Bounds on the magnetization curve of the spin-1/2 Heisenberg antiferromagnet on the pendant-spin hexaboride net, J = (1, 1, 1)

Spins 1/2 sit on the infinite hexaboride net with one extra site hanging from every site. Its 3D cell has twelve sites (A1 to A6, B1 to B6), and A5(1,0,0) is A5 shifted by (1,0,0) cells. Each cell's 21 bonds form three symmetry classes:
class 1, J₁ = 1: A1–A2, A1–A3, A1–A4, A1–A6, A2–A3, A2–A4, A2–A5, A3–A5, A3–A6, A4–A5, A4–A6, A5–A6 (making octahedra)
class 2, J₂ = 1: A1–A5(1,0,0), A2–A6(0,−1,0), A3–A4(0,0,−1) (making dimers)
class 3, J₃ = 1: A1–B1, A2–B2, A3–B6, A4–B5, A5–B4, A6–B3 (to the pendant sites, making dimers)
H = Σ J Sᵢ·Sⱼ − h Σ Sᶻᵢ counts each bond once, with ħ = 1. Bound the ground-state energy per site e at every h ≥ 0, and the field h* at which all spins become polarized.

Decimal bounds and ranges are rounded outwards (lower ends down, upper ends up). Gaps come from the rounded bounds.

Let c₁, c₂, c₃ be the mean of ⟨S·S⟩ over each class, and m that of ⟨Sᶻ⟩, which by site letter is m = (1/2)m(A) + (1/2)m(B). Then e = c₁ + (1/4)c₂ + (1/2)c₃ − hm. A piece with total spin T has Tᶻ ≤ T, so any rising line under its levels, plotted against T, is an operator inequality in Tᶻ. Averaged over the piece's symmetry copies, it holds for these means in any state. S₁, S₂, … are a piece's spins as listed, and a sum of spins shares its letter with its quantum number.

The bond A1–A2 has levels −3/4, 1/4 at T = 0, 1, so c₁ ≥ max[−3/4, 2m(A) − 3/4].
The bond A1–A5(1,0,0) likewise gives c₂ ≥ max[−3/4, 2m(A) − 3/4].
The bond A1–B1 likewise gives c₃ ≥ max[−3/4, m(A) + m(B) − 3/4].
(a) On the square pyramid {A1, A2, A6, A3, A4}, K = S₂+S₃, L = S₄+S₅ and T = S₁+K+L give S₁·K + S₁·L + K·L = (1/2)T(T+1) − (1/2)L(L+1) − (1/2)K(K+1) − 3/8. Its lowest level for each T is −2, −1/2, 2 at T = 1/2, 3/2, 5/2, and Tᶻ averages to 5m(A). So
  8c₁ ≥ max[−2, (15/2)m(A) − 11/4, (25/2)m(A) − 17/4].
(b) On the 5-site piece {A1, B1, A5(1,0,0), A2, A3}, K = S₄+S₅, L = S₂+S₃+K and T = S₁+L give 2S₁·L + S₄·S₅ = T(T+1) − L(L+1) + (1/2)K(K+1) − 3/2. Its lowest level for each T is −11/4, −11/4, 9/4 at T = 1/2, 3/2, 5/2, and Tᶻ averages to 4m(A) + m(B). So
  5c₁ + 2c₂ + 2c₃ ≥ max[−11/4, 20m(A) + 5m(B) − 41/4].

Minimizing e under these, with c₁ ≤ 1/4, c₂ ≤ 1/4, c₃ ≤ 1/4, |m(A)| ≤ 1/2 and |m(B)| ≤ 1/2, gives a broken line:
h | optimal c₁, c₂, c₃ | optimal m(A), m(B) | e ≥
0 to 1/2 | −1/4, 0, −3/4 | 1/10, −1/10 | −5/8
1/2 to 2 | −1/4, −7/12, −1/6 | 1/12, 1/2 | −23/48 − (7/24)h
2 to 31/8 | −1/4, −11/20, −3/20 | 1/10, 1/2 | −37/80 − (3/10)h
31/8 to 41/8 | −1/16, −3/20, 1/20 | 3/10, 1/2 | −3/40 − (2/5)h
above 41/8 | 1/4, 1/4, 1/4 | 1/2, 1/2 | 7/16 − (1/2)h
As e is concave in h, and its slope is at least −1/2, only the corners need proof, each by a positive combination of the inequalities:
  h = 0: e = (1/4)c₃ + (3/8)c₁ + (1/8)(5c₁ + 2c₂ + 2c₃) ≥ −3/16 − 3/32 − 11/32 = −5/8
  h = 1/2: e = (1/4)(c₃ − m(A) − m(B)) + (3/8)c₁ + (1/8)(5c₁ + 2c₂ + 2c₃) ≥ −3/16 − 3/32 − 11/32 = −5/8
  h = 2: e = (1/2)(−m(B)) + (1/4)(c₂ − 2m(A)) + (1/2)(c₃ − m(A) − m(B)) + c₁ ≥ −1/4 − 3/16 − 3/8 − 1/4 = −17/16
  h = 31/8: e = (23/16)(−m(B)) + (1/4)(c₂ − 2m(A)) + (1/2)(c₃ − m(A) − m(B)) + (1/16)(16c₁ − 15m(A)) ≥ −23/32 − 3/16 − 3/8 − 11/32 = −13/8
  h = 41/8: e = (33/16)(−m(B)) + (1/4)(c₂ − 2m(A)) + (1/2)(c₃ − m(A) − m(B)) + (1/16)(16c₁ − 25m(A)) ≥ −33/32 − 3/16 − 3/8 − 17/32 = −17/8

Trial states give upper bounds. In the cone state the spins have azimuth 0° at A1, 120° at A2, 240° at A3, 240° at A4, 0° at A5, 120° at A6, 180° at B1, 300° at B2, 300° at B3, 180° at B4, 60° at B5, 60° at B6, advancing by 180°, 180° and 180° per cell along the axes, and one polar angle θ. So e ≤ −(5/16) sin²θ + (7/16) cos²θ − (1/2)h cos θ, which is least at cos θ = (1/3)h, up to 1.
State 1 has each class-3 bond at its lowest level with T = Tᶻ = 0: c₁ = 0, c₂ = 0, c₃ = −3/4 and m = 0, so e ≤ −3/8.
State 2 has each class-2 bond at its lowest level with T = Tᶻ = 0, and the other spins up: c₁ = 0, c₂ = −3/4, c₃ = 0 and m = 1/4, so e ≤ −3/16 − (1/4)h.
State 3 has A1 down and the rest up: c₁ = 1/12, c₂ = 1/12, c₃ = 1/6 and m = 5/12, so e ≤ 3/16 − (5/12)h.
State 4 has all spins up: c₁ = 1/4, c₂ = 1/4, c₃ = 1/4 and m = 1/2, so e ≤ 7/16 − (1/2)h.

The pieces are added one at a time below. Gaps are relative to 0.375, the size of the trial energy at h = 0. The last column is what the inequalities allow once e is at most the trial energy, before that is rounded.
h | e ≥ from bonds | with (a) | with (b) | e ≤ | gap | m over its saturated value
0 | −1.313 | −0.813 | −0.625 | −0.375 (state 1) | 67% | ≤ 0.65
1 | −1.313 | −0.813 | −0.771 | −0.437 (state 2) | 89% | ≤ 0.82
2 | −1.563 | −1.063 | −1.063 | −0.687 (state 2) | 100% | 0.08 to 0.92
3 | −1.813 | −1.363 | −1.363 | −1.062 (state 4) | 80% | 0.35 to 1.00
4 | −2.063 | −1.675 | −1.675 | −1.562 (state 4) | 30% | 0.53 to 1.00
5 | −2.313 | −2.075 | −2.075 | −2.062 (state 4) | 3.5% | 0.77 to 1.00

Above h = 41/8 the lower bound equals the polarized state's energy, so h* ≤ 41/8. The cone is lower than that state up to h = 3. Small tilts εu, with u = 8, −8, 0, 0, 8, −8, −1, 1, 1, −1, 0, 0 on A1, A2, A3, A4, A5, A6, B1, B2, B3, B4, B5, B6 and reversed with each step along the first or second axis, do better. As Σ(uᵢ − uⱼ)² is 1536, 512 and 324 by class, they change a cell's energy by ε²/2 times hΣSᵢuᵢ² − ΣJSᵢSⱼ(uᵢ − uⱼ)² = 130h − 593, which is negative for h < 593/130. So 4.561 ≤ h* ≤ 5.125.